A few dressed operators in place of all of T1 and T2: 8 electrons in 7 orbitals of the molecule C=[SiH]NCl

The molecule CH₄ClNSi (SMILES C=[SiH]NCl). Bond lengths in Å: C–Si 1.75; C–H5 1.07. We keep 8 electrons in 7 localized RHF/6-31G orbitals, and freeze the other 40. Filled in the mean field: 1 = σ(C–Si), 2 = σ(C–H5), 3 = sp(N), 4 = π(C–Si). Empty: 5 = π*(C–Si), 6 = σ*(C–Si), 7 = σ*(C–H5).

H = Σ h_pq E_pq + ½ Σ (pq|rs)(E_pq E_rs − δ_qr E_ps), where E_pq = a_p†a_q + b_p†b_q, and a and b annihilate up and down electrons. Our bounds are for this finite model, defined by these rounded integrals, with h_pq = h_qp, (pq|rs) = (qp|rs) = (rs|pq) and all others zero. Repulsion integrals under 12 were replaced by their mean field. All energies are in millihartree.
h11 = −3270, h22 = −3133, h33 = −2274, h44 = −2589, h55 = −2318, h66 = −2390, h77 = −2230, h12 = −144, h13 = 20, h16 = −313, h17 = −60, h23 = −6, h24 = 3, h26 = −32, h27 = −323, h34 = 1, h35 = −38, h36 = −44, h45 = −350, h56 = 33, h57 = −13, h67 = −76
(11|11) = 599, (11|22) = 390, (11|33) = 210, (11|44) = 418, (11|55) = 386, (11|66) = 511, (11|77) = 394, (22|22) = 681, (22|33) = 145, (22|44) = 369, (22|55) = 331, (22|66) = 371, (22|77) = 639, (33|33) = 674, (33|44) = 195, (33|55) = 244, (33|66) = 237, (33|77) = 145, (44|44) = 380, (44|55) = 354, (44|66) = 385, (44|77) = 361, (55|55) = 362, (55|66) = 374, (55|77) = 327, (66|66) = 477, (66|77) = 376, (77|77) = 650
(12|12) = 18, (14|14) = 53, (15|15) = 20, (16|16) = 113, (17|17) = 21, (24|24) = 23, (25|25) = 20, (26|26) = 16, (27|27) = 156, (35|35) = 20, (45|45) = 106, (46|46) = 22, (47|47) = 14, (56|56) = 30, (57|57) = 14, (67|67) = 18
(11|12) = 14, (11|16) = 77, (11|26) = 22, (11|27) = 91, (11|35) = 23, (11|36) = 20, (11|45) = 61, (22|12) = 24, (22|16) = 101, (22|17) = 30, (22|34) = 18, (22|35) = 23, (22|36) = 12, (22|45) = 129, (22|56) = −15, (33|16) = −28, (33|27) = 17, (33|35) = −82, (33|36) = −44, (33|45) = −38, (44|16) = 50, (44|27) = 69, (44|35) = 22, (44|36) = 12, (44|45) = 66, (55|16) = 29, (55|27) = 66, (55|35) = 15, (55|45) = 30, (66|16) = 70, (66|26) = 15, (66|27) = 89, (66|35) = 18, (66|36) = 15, (66|45) = 51, (66|67) = −12, (77|12) = 16, (77|16) = 108, (77|17) = 23, (77|27) = −19, (77|34) = 18, (77|35) = 23, (77|36) = 13, (77|45) = 127, (77|56) = −14
(12|16) = 12, (12|17) = 16, (12|26) = 12, (12|67) = 12, (14|24) = 15, (14|25) = 16, (14|56) = 35, (15|46) = 19, (16|27) = 43, (16|45) = 81, (17|67) = 16, (24|25) = 21, (24|47) = 15, (24|57) = 15, (25|47) = 14, (25|57) = 15, (26|67) = 14, (27|45) = 41, (34|45) = 16, (47|57) = 13

Can we bound the energy E of the lowest singlet to within 0.4 with a few well-chosen sums of cubic operators? The variational 2-RDM (two-electron reduced density matrix) lower bound, or bootstrap, is a semidefinite program. Its unknowns are the one- and two-body moments (expectation values), and it minimizes ⟨H⟩ under conditions that the true state meets. The moments that it finds, the minimizer, need not be those of any state. They can be taken real, and averaged over spin rotations. We start with the sum rules ⟨N⟩ = 8, ⟨E_pq N⟩ = 8⟨E_pq⟩ and ⟨S²⟩ = 0, and with ⟨O†O⟩ ≥ 0 for every O that removes two electrons (the P condition), adds two (Q) or moves one (G). The three-index conditions T1 and T2 are large, so we impose them only on a few chosen operators, such as eigenvectors of their matrices at the current minimizer. Each can give a separate inequality, or a row of a small matrix, which covers their combinations too. At each step we try further conditions, shortlist them by their results, and from that list keep the cheapest that meets the target, or else the cheapest that gains at least two thirds as much as the best.

For orbital 1, say, α1 = a1†a1, β1 = b1†b1, α1′ = 1 − α1, n1 = E11, m1 = 2 − n1, S1 is its spin, and z1 and d1 project on zero and double occupation. A configuration lists the number of electrons in each orbital. The upper bound comes from a trial state, here the lowest singlet eigenvector, at −13541.153. Its main configurations, with their weights rounded down, are 2222000 93.6%, 2220200 3.5%, 1221110 0.98%, 2022002 0.69%, 0222020 0.37%, 2121101 0.19%. Numbers are computed in floating point unless they are called proved. Proved bounds are rounded outwards. Unproved energies and gains can be off by 1 in their last digit, as we round them so that they add up. Working uses the printed numbers, an expectation value given without working uses the unrounded moments, and a 0 may be a small number rounded.

Step 1. P, Q and G give −13545.776, which leaves a gap of 4.623. We show a few of the moments, rounded, in units of 10⁻⁴. We mostly pick ones that differ a lot from the trial state's, or that a test below depends on.
moment | meaning | trial state | minimizer
m4 | holes in π(C–Si) | 881 | 964
n5 | electrons in π*(C–Si) | 887 | 976
m2n7 | holes in σ(C–H5) times electrons in σ*(C–H5) | 328 | 393
n6n7 | electrons in σ*(C–Si) times electrons in σ*(C–H5) | 17 | 93
E21² | a pair from σ(C–Si) to σ(C–H5) | 26 | 89
E54² | a pair from π(C–Si) to π*(C–Si) | −3734 | −3898
E61E54 | electrons from σ(C–Si) to σ*(C–Si) and from π(C–Si) to π*(C–Si) | −1725 | −1856
Against the trial state, the minimizer changes the terms of H that move no electrons by +6.14. Among the others, it saves most on moving two electrons from σ(C–Si) and π(C–Si) to π*(C–Si) and σ*(C–Si) (−2.58), then a pair from π(C–Si) to π*(C–Si) (−1.74), then a pair from σ(C–H5) to σ*(C–H5) (−1.73).
With K = n5 + n6 + n7 electrons excited, ⟨K(K − 1)⟩/⟨K⟩ would be 1 for double excitations alone. It is 1.06 in the trial state and 1.36 in the minimizer, whose excitations come in larger bunches.

Erdahl's T1 condition is ⟨O†O + OO†⟩ ≥ 0 for any sum O of products of three annihilators. The three-body terms cancel. T2 is like T1, but for products of a creator followed by two annihilators.
We count one eigenvector for each spin multiplet, and mark the quartets with a star. T1's lowest eigenvalues are −33, −32, −31, −29, −28, −26, −25, −24, −23, −21, −20. T2's lowest eigenvalues are −53, −53, −50, −49, −48, −47, −47, −44, −43, −41, −40.

To find the numbered tests, we scan thousands of simple three-index inequalities at the minimizer, and pick a few that it breaks, favouring short ones with a large estimated gain.

(1) This tests the amplitude for moving a pair from σ(C–Si) to σ(C–H5) with the T1 operators u = a2b2a7 and v = a1b1a7, writing (u,v) for ⟨u†v + vu†⟩.
(u,u) = ⟨α2β2α7 + α2′β2′α7′⟩ = ⟨α7 + α2′β2′ − α2′α7 − β2′α7⟩ = 103 + 95 − 101 − 96 = 1
(v,v) = ⟨α1β1α7 + α1′β1′α7′⟩ = ⟨α7 + α1′β1′ − α1′α7 − β1′α7⟩ = 103 + 61 − 23 − 24 = 117
(u,v) = ⟨a2†b2†b1a1⟩ = 45
For O = 4u − v, (O,O) = 16(1) + 117 − 8(45) = −227, which is impossible. The trial state gives 73. Mixing in 227/300 ≈ 76% of the trial state would repair it, so alone it can close at most that much of the gap.

T2′ extends T2 by letting each of its two squares add its own single annihilators, on any of the same orbitals, to O. Three sets in braces give the orbitals for each of O's three factors. Eigenvectors halfway to the trial state are taken at the mean of its moments and the minimizer's. Hastings's perturbative operators are [T, a_p] for empty p and [T†, a_p] for filled p, where T = ½ Σ (pi|qj) E_pi E_qj/(ε_i + ε_j − ε_p − ε_q), over filled i, j and empty p, q, has the double excitations of first-order perturbation theory, and ε is the diagonal of the Fock matrix.
A condition's cost is its number of Lagrange multipliers: one for an equation or inequality, and r(r + 1)/2 for each spin block with r rows, which makes 3724 for P, Q and G. Its gain is the rise in the bound when we add it and solve again.
To search for good orbitals for a type of condition, we estimate the gains of many choices, solve with up to three of the most promising, and list the best. Other candidates may just take the orbitals of a numbered test. In all we solve with 14 conditions, and list 12.
condition | cost | gain
lowest T2 eigenvector | 1 | 0.458
(1) alone | 1 | 0.289
9 lowest T1 eigenvectors as separate inequalities | 9 | 0.846
9 lowest T2 eigenvectors as separate inequalities | 9 | 0.969
18 lowest T1 eigenvectors as separate inequalities | 18 | 0.999
9 lowest T1 eigenvectors as one matrix | 45 | 1.046
9 lowest T1 eigenvectors halfway to the trial state as one matrix | 45 | 1.552
9 lowest T2 eigenvectors as one matrix | 45 | 1.184
18 lowest T2 eigenvectors as one matrix | 171 | 1.505
T2 on {2,7}†{2,7}{4,5} | 172 | 1.087
T2′ on the commutators [H, a_p] | 231 | 0.000
T2′ on the perturbative operators | 231 | 0.096
We keep the 9 lowest T1 eigenvectors halfway to the trial state as one matrix, and the gap falls to 3.071.

Step 2.
moment | meaning | trial state | minimizer
d7 | σ*(C–H5) doubly occupied | 75 | 84
m2n5 | holes in σ(C–H5) times electrons in π*(C–Si) | 45 | 132
n5n7 | electrons in π*(C–Si) times electrons in σ*(C–H5) | 37 | 112
S5·S7 | spin correlation of π*(C–Si) and σ*(C–H5) | −14 | −31
E51E64 | electrons from σ(C–Si) to π*(C–Si) and from π(C–Si) to σ*(C–Si) | 11 | −117
⟨K(K − 1)⟩/⟨K⟩ is 1.28, against 1.06 in the trial state.

T1's lowest eigenvalues are −27, −21, −20, −19, −18, −16, −13, −12, −11, −10*, −10*. T2's lowest eigenvalues are −38, −34, −33, −32, −32, −30, −29, −28, −28, −27, −26. The lowest eigenvector of T2 begins 0.29 a1†a5b4 − 0.21 a2†a5b2 + 0.20 a6†a7b2 + 0.18 a2†b2a1 + 0.18 a1†b2a1. These terms carry 23% of its weight, and on their own give ⟨O†O + OO†⟩ = 322, so the small terms are what makes it negative.

(2) This tests the spins and occupations of σ(C–H5), π*(C–Si) and σ*(C–H5) with the T2 operators u = b7†a5a7, v = b2†a2a5 and w = b4†a4a5.
(u,u) = ⟨α5α7β7′ + α5′α7′β7⟩ = ⟨β7 + α5α7 − α5β7 − α7β7⟩ = 98 + 18 − 38 − 84 = −6, which is already impossible
(v,v) = ⟨α2β2′α5 + α2′β2α5′⟩ = ⟨α2′ − α2′β2′ − α2′α5 + β2′α5⟩ = 101 − 87 − 30 + 36 = 20
(w,w) = ⟨α4β4′α5 + α4′β4α5′⟩ = ⟨α4′ − α4′β4′ − α4′α5 + β4′α5⟩ = 472 − 394 − 451 + 415 = 42
(u,v) = ⟨a2†b7†b2a7⟩ = 7
(u,w) = ⟨a4†b7†b4a7⟩ = −2
(v,w) = ⟨−a2†b4†b2a4⟩ = −19
For O = 4u − 2v − w, (O,O) = 16(−6) + 4(20) + 42 − 16(7) − 8(−2) + 4(−19) = −146, which is impossible. The trial state gives 52. So alone it can close at most 146/198 ≈ 74% of the gap.

We solve with 11 conditions, and list 10.
condition | cost | gain
(2) alone | 1 | 0.230
9 lowest T1 eigenvectors as separate inequalities | 9 | 0.497
9 lowest T2 eigenvectors as separate inequalities | 9 | 0.664
18 lowest T2 eigenvectors as separate inequalities | 18 | 0.778
9 lowest T1 eigenvectors halfway to the trial state as one matrix | 31 | 0.827
9 lowest T2 eigenvectors halfway to the trial state as one matrix | 37 | 1.155
9 lowest T1 eigenvectors as one matrix | 45 | 0.695
9 lowest T2 eigenvectors as one matrix | 45 | 0.841
9 lowest T1 eigenvectors in one matrix with those kept | 171 | 0.948
T1 on {1,2}{6,7}{2,4,6,7} | 289 | 0.703
We keep the 18 lowest T2 eigenvectors as separate inequalities, and the gap falls to 2.293.

Step 3. The unit is now 10⁻⁵.
moment | meaning | trial state | minimizer
d7 | σ*(C–H5) doubly occupied | 751 | 808
n5 | electrons in π*(C–Si) | 8866 | 9392
z2 | σ(C–H5) empty | 758 | 820
m1m2 | holes in σ(C–Si) times holes in σ(C–H5) | 180 | 530
E54² | a pair from π(C–Si) to π*(C–Si) | −37336 | −38449

T1's lowest eigenvalues are −159, −127, −117, −107, −101, −93, −89, −73, −65, −61, −59*. T2's lowest eigenvalues are −236, −228, −217, −210, −189, −187, −180, −175, −167, −159, −159*. The lowest eigenvector of T2 begins 0.41 a4†a5b4 + 0.28 b4†b5b4 + 0.27 a5†b5a4 + 0.18 b5†b5b4 + 0.14 a6†b5a5 − 0.14 a1†a6b4. These terms carry 39% of its weight, and on their own give ⟨O†O + OO†⟩ = 7529.

(3) This tests the spins and occupations of σ(C–H5), π*(C–Si) and σ*(C–H5) with the T2 operators u = b7†a5a7 and v = b2†a2a5.
(u,u) = ⟨α5α7β7′ + α5′α7′β7⟩ = ⟨β7 + α5α7 − α5β7 − α7β7⟩ = 936 + 87 − 197 − 808 = 18
(v,v) = ⟨α2β2′α5 + α2′β2α5′⟩ = ⟨α2′ − α2′β2′ − α2′α5 + β2′α5⟩ = 962 − 820 − 159 + 166 = 149
(u,v) = ⟨a2†b7†b2a7⟩ = 94
For O = 3u − 2v, (O,O) = 9(18) + 4(149) − 12(94) = −370, which is impossible. The trial state gives 362.

We solve with 12 conditions, and list 10.
condition | cost | gain
lowest T1 eigenvector | 1 | 0.091
(3) with any coefficients | 3 | 0.044
9 lowest T1 eigenvectors as separate inequalities | 9 | 0.170
9 lowest T2 eigenvectors as separate inequalities | 9 | 0.240
9 lowest T1 eigenvectors as one matrix | 45 | 0.266
9 lowest T2 eigenvectors as one matrix | 45 | 0.314
18 lowest T2 eigenvectors as one matrix | 139 | 0.437
9 lowest T1 eigenvectors in one matrix with those kept | 171 | 0.402
T1 on {1,2}{4,6,7}{4,6,7} | 192 | 0.201
9 lowest T2 eigenvectors in one matrix with those kept | 328 | 0.555
We keep the 18 lowest T2 eigenvectors as one matrix, and the gap falls to 1.856.

Step 4. The unit is now 10⁻⁴.
moment | meaning | trial state | minimizer
m4 | holes in π(C–Si) | 881 | 906
n5 | electrons in π*(C–Si) | 887 | 911
m1n6 | holes in σ(C–Si) times electrons in σ*(C–Si) | 284 | 311
E76² | a pair from σ*(C–Si) to σ*(C–H5) | 26 | 37
E61E54 | electrons from σ(C–Si) to σ*(C–Si) and from π(C–Si) to π*(C–Si) | −1725 | −1791
Against the trial state, the minimizer changes the terms of H that move no electrons by +2.27. Among the others, it saves most on moving two electrons from σ(C–Si) and π(C–Si) to π*(C–Si) and σ*(C–Si) (−1.11), then a pair from σ(C–Si) to σ*(C–Si) (−0.77), then a pair from σ(C–H5) to σ*(C–H5) (−0.73).

T1's lowest eigenvalues are −8.9, −8.1, −7.3, −6.4, −5.9, −5.3, −5.0, −4.4, −4.2, −3.7*, −3.5. T2's lowest eigenvalues are −15, −15, −14, −13, −12, −12, −11, −11, −11, −10, −9.5. The lowest eigenvector of T2 begins 0.36 a4†a5b4 − 0.30 b5†b5b4 − 0.29 a5†b5a4 + 0.27 a5†b5a5 + 0.19 b4†b5b4. These terms carry 41% of its weight, and on their own give ⟨O†O + OO†⟩ = 483.

(4) This tests the amplitude for moving a pair from π*(C–Si) to σ*(C–Si) with the T1 operators u = a1a6b6, v = a1a5b5 and w = a1a7b7.
(u,u) = ⟨α1α6β6 + α1′α6′β6′⟩ = ⟨α1′ − α1′α6 − α1′β6 + α6β6⟩ = 106 − 99 − 56 + 51 = 2
(v,v) = ⟨α1α5β5 + α1′α5′β5′⟩ = ⟨α1′ − α1′α5 − α1′β5 + α5β5⟩ = 106 − 24 − 42 + 392 = 432
(w,w) = ⟨α1α7β7 + α1′α7′β7′⟩ = ⟨α1′ − α1′α7 − α1′β7 + α7β7⟩ = 106 − 8 − 9 + 80 = 169
(u,v) = ⟨a6†b6†b5a5⟩ = 44
(u,w) = ⟨a7†b7†b6a6⟩ = 18
(v,w) = ⟨a7†b7†b5a5⟩ = 23
For O = 11u − v − w, (O,O) = 121(2) + 432 + 169 − 22(44) − 22(18) + 2(23) = −475, which is impossible. The trial state gives 219.

We solve with 12 conditions, and list 10.
condition | cost | gain
(4) with any coefficients | 6 | 0.034
9 lowest T1 eigenvectors as separate inequalities | 9 | 0.166
9 lowest T2 eigenvectors as separate inequalities | 9 | 0.173
18 lowest T2 eigenvectors as separate inequalities | 18 | 0.193
9 lowest T1 eigenvectors halfway to the trial state as one matrix | 37 | 0.348
9 lowest T1 eigenvectors as one matrix | 45 | 0.243
9 lowest T2 eigenvectors as one matrix | 45 | 0.230
T2 on {1,3,4,6}†{2}{2,7} | 88 | 0.025
9 lowest T1 eigenvectors in one matrix with those kept | 171 | 0.349
9 lowest T2 eigenvectors in one matrix with those kept | 871 | 0.539
We keep the 9 lowest T2 eigenvectors in one matrix with those kept, and the gap falls to 1.317.

Step 5. The unit is now 10⁻⁵.
moment | meaning | trial state | minimizer
n6 | electrons in σ*(C–Si) | 2092 | 2219
m2n7 | holes in σ(C–H5) times electrons in σ*(C–H5) | 3278 | 3410
S4·S5 | spin correlation of π(C–Si) and π*(C–Si) | −619 | −692
E42² | a pair from σ(C–H5) to π(C–Si) | 581 | 681
E61E54 | electrons from σ(C–Si) to σ*(C–Si) and from π(C–Si) to π*(C–Si) | −17245 | −18089

T1's lowest eigenvalues are −57, −51, −48, −44, −39, −37, −33, −30, −25, −24, −23*. T2's lowest eigenvalues are −81, −77, −72, −71, −70, −66, −64, −61, −61, −58, −57*. The lowest eigenvector of T2 begins 0.29 a6†a7b2 + 0.24 b6†b6b1 + 0.22 a6†a6b1 + 0.18 a4†a6b4 + 0.16 a7†b7a7. These terms carry 25% of its weight, and on their own give ⟨O†O + OO†⟩ = 222.

(5) This tests the amplitude for moving a pair from σ(C–H5) to π(C–Si) with the T1 operators u = a2b2a7, v = a1b1a7 and w = a4b4a7.
(u,u) = ⟨α2β2α7 + α2′β2′α7′⟩ = ⟨α7 + α2′β2′ − α2′α7 − β2′α7⟩ = 929 + 792 − 896 − 809 = 16
(v,v) = ⟨α1β1α7 + α1′β1′α7′⟩ = ⟨α7 + α1′β1′ − α1′α7 − β1′α7⟩ = 929 + 473 − 60 − 65 = 1277
(w,w) = ⟨α4β4α7 + α4′β4′α7′⟩ = ⟨α7 + α4′β4′ − α4′α7 − β4′α7⟩ = 929 + 3683 − 80 − 101 = 4431
(u,v) = ⟨a2†b2†b1a1⟩ = 139
(u,w) = ⟨a4†b4†b2a2⟩ = 340
(v,w) = ⟨a4†b4†b1a1⟩ = 346
For O = 13u − v − w, (O,O) = 169(16) + 1277 + 4431 − 26(139) − 26(340) + 2(346) = −3350, which is impossible. The trial state gives 956. So alone it can close at most 3350/4306 ≈ 78% of the gap.

We solve with 11 conditions, and list 10.
condition | cost | gain
lowest T1 eigenvector | 1 | 0.075
lowest T2 eigenvector | 1 | 0.086
(5) alone | 1 | 0.024
9 lowest T1 eigenvectors as separate inequalities | 9 | 0.149
9 lowest T2 eigenvectors as separate inequalities | 9 | 0.160
9 lowest T1 eigenvectors as one matrix | 45 | 0.188
9 lowest T2 eigenvectors as one matrix | 45 | 0.210
T1 on {7}{2,4}{1,2,4,5,7} | 120 | 0.020
9 lowest T1 eigenvectors in one matrix with those kept | 171 | 0.252
9 lowest T2 eigenvectors in one matrix with those kept | 1285 | 0.331
We keep the 9 lowest T1 eigenvectors in one matrix with those kept, and the gap falls to 1.065.

Step 6.
moment | meaning | trial state | minimizer
m2n7 | holes in σ(C–H5) times electrons in σ*(C–H5) | 3278 | 3397
m3n6 | holes in sp(N) times electrons in σ*(C–Si) | 7 | 69
S4·S5 | spin correlation of π(C–Si) and π*(C–Si) | −619 | −698
E21 | an electron from σ(C–Si) to σ(C–H5) | 251 | 308
E51E64 | electrons from σ(C–Si) to π*(C–Si) and from π(C–Si) to σ*(C–Si) | 113 | 751

T1's lowest eigenvalues are −36, −30, −26, −23*, −23, −22, −20, −18, −17*, −16, −14. T2's lowest eigenvalues are −67, −58, −57, −55, −53, −49, −48, −45, −44, −42, −40. The lowest eigenvector of T2 begins 0.29 a2†a6b2 + 0.21 a4†a6b4 − 0.20 b5†b5b4 + 0.19 a5†a6b2 + 0.19 b5†b6b2. These terms carry 24% of its weight, and on their own give ⟨O†O + OO†⟩ = 291.

(6) This tests the amplitude for moving an electron from σ(C–Si) to σ(C–H5) with the T1 operators u = a2a5a7, v = a2a4a7 and w = a1a5a7.
(u,u) = ⟨α2α5α7 + α2′α5′α7′⟩ = ⟨α2′ − α2′α5 − α2′α7 + α5α7⟩ = 949 − 103 − 894 + 43 = −5, which is already impossible
(v,v) = ⟨α2α4α7 + α2′α4′α7′⟩ = ⟨α7 + α2′α4′ − α2′α7 − α4′α7⟩ = 940 + 30 − 894 − 76 = 0
(w,w) = ⟨α1α5α7 + α1′α5′α7′⟩ = ⟨α1′ − α1′α5 − α1′α7 + α5α7⟩ = 1069 − 245 − 61 + 43 = 806
(u,v) = ⟨−a5†a4α2′ + a5†a4α7⟩ = −(−8) + (−18) = −10
(u,w) = ⟨−a2†a1 + a2†a1α5 + a2†a1α7⟩ = −154 + 44 + 37 = −73
(v,w) = ⟨a1†a5†a4a2⟩ = 20
For O = 9u + 5v + w, (O,O) = 81(−5) + 25(0) + 806 + 90(−10) + 18(−73) + 10(20) = −1613, which is impossible. The trial state gives 910.

condition | cost | gain
(6) with any coefficients | 6 | 0.010
9 lowest T1 eigenvectors as separate inequalities | 9 | 0.072
9 lowest T2 eigenvectors as separate inequalities | 9 | 0.109
18 lowest T1 eigenvectors as separate inequalities | 18 | 0.079
9 lowest T1 eigenvectors as one matrix | 31 | 0.088
9 lowest T2 eigenvectors halfway to the trial state as one matrix | 37 | 0.194
9 lowest T2 eigenvectors as one matrix | 45 | 0.133
T2 on {1,2,4,7}†{7}{2,4} | 172 | 0.002
9 lowest T1 eigenvectors in one matrix with those kept | 328 | 0.147
9 lowest T2 eigenvectors in one matrix with those kept | 1285 | 0.225
We keep the 9 lowest T2 eigenvectors halfway to the trial state as one matrix, and the gap falls to 0.871.

We stop here, at our limit of six steps.

These six additions cost 1281, and fall short of the target. Leaving out each addition in turn would lose 0.000, 0.000, 0.000, 0.556, 0.306 and 0.194. For comparison, P, Q and G would leave 1.044 with all of T1 at a cost of 6958, or 0.125 with all of T2′ at a cost of 74781.

For the conditions that we kept, the Lagrange multipliers write H as a constant plus terms with nonnegative expectation values (a sum-of-squares certificate, too long to print). Rounding them and the trial state, checking in exact arithmetic and rounding the result outwards proves −13542.024 ≤ E ≤ −13541.153.
Evaluating the certificate in the trial state shows where the remaining gap is, rounded so as to add up: 0.015 in P, 0.076 in Q, 0.297 in G, 0.294 in step 4's addition, 0.127 in step 5's addition and 0.062 in step 6's addition. The other conditions have under 0.001 each.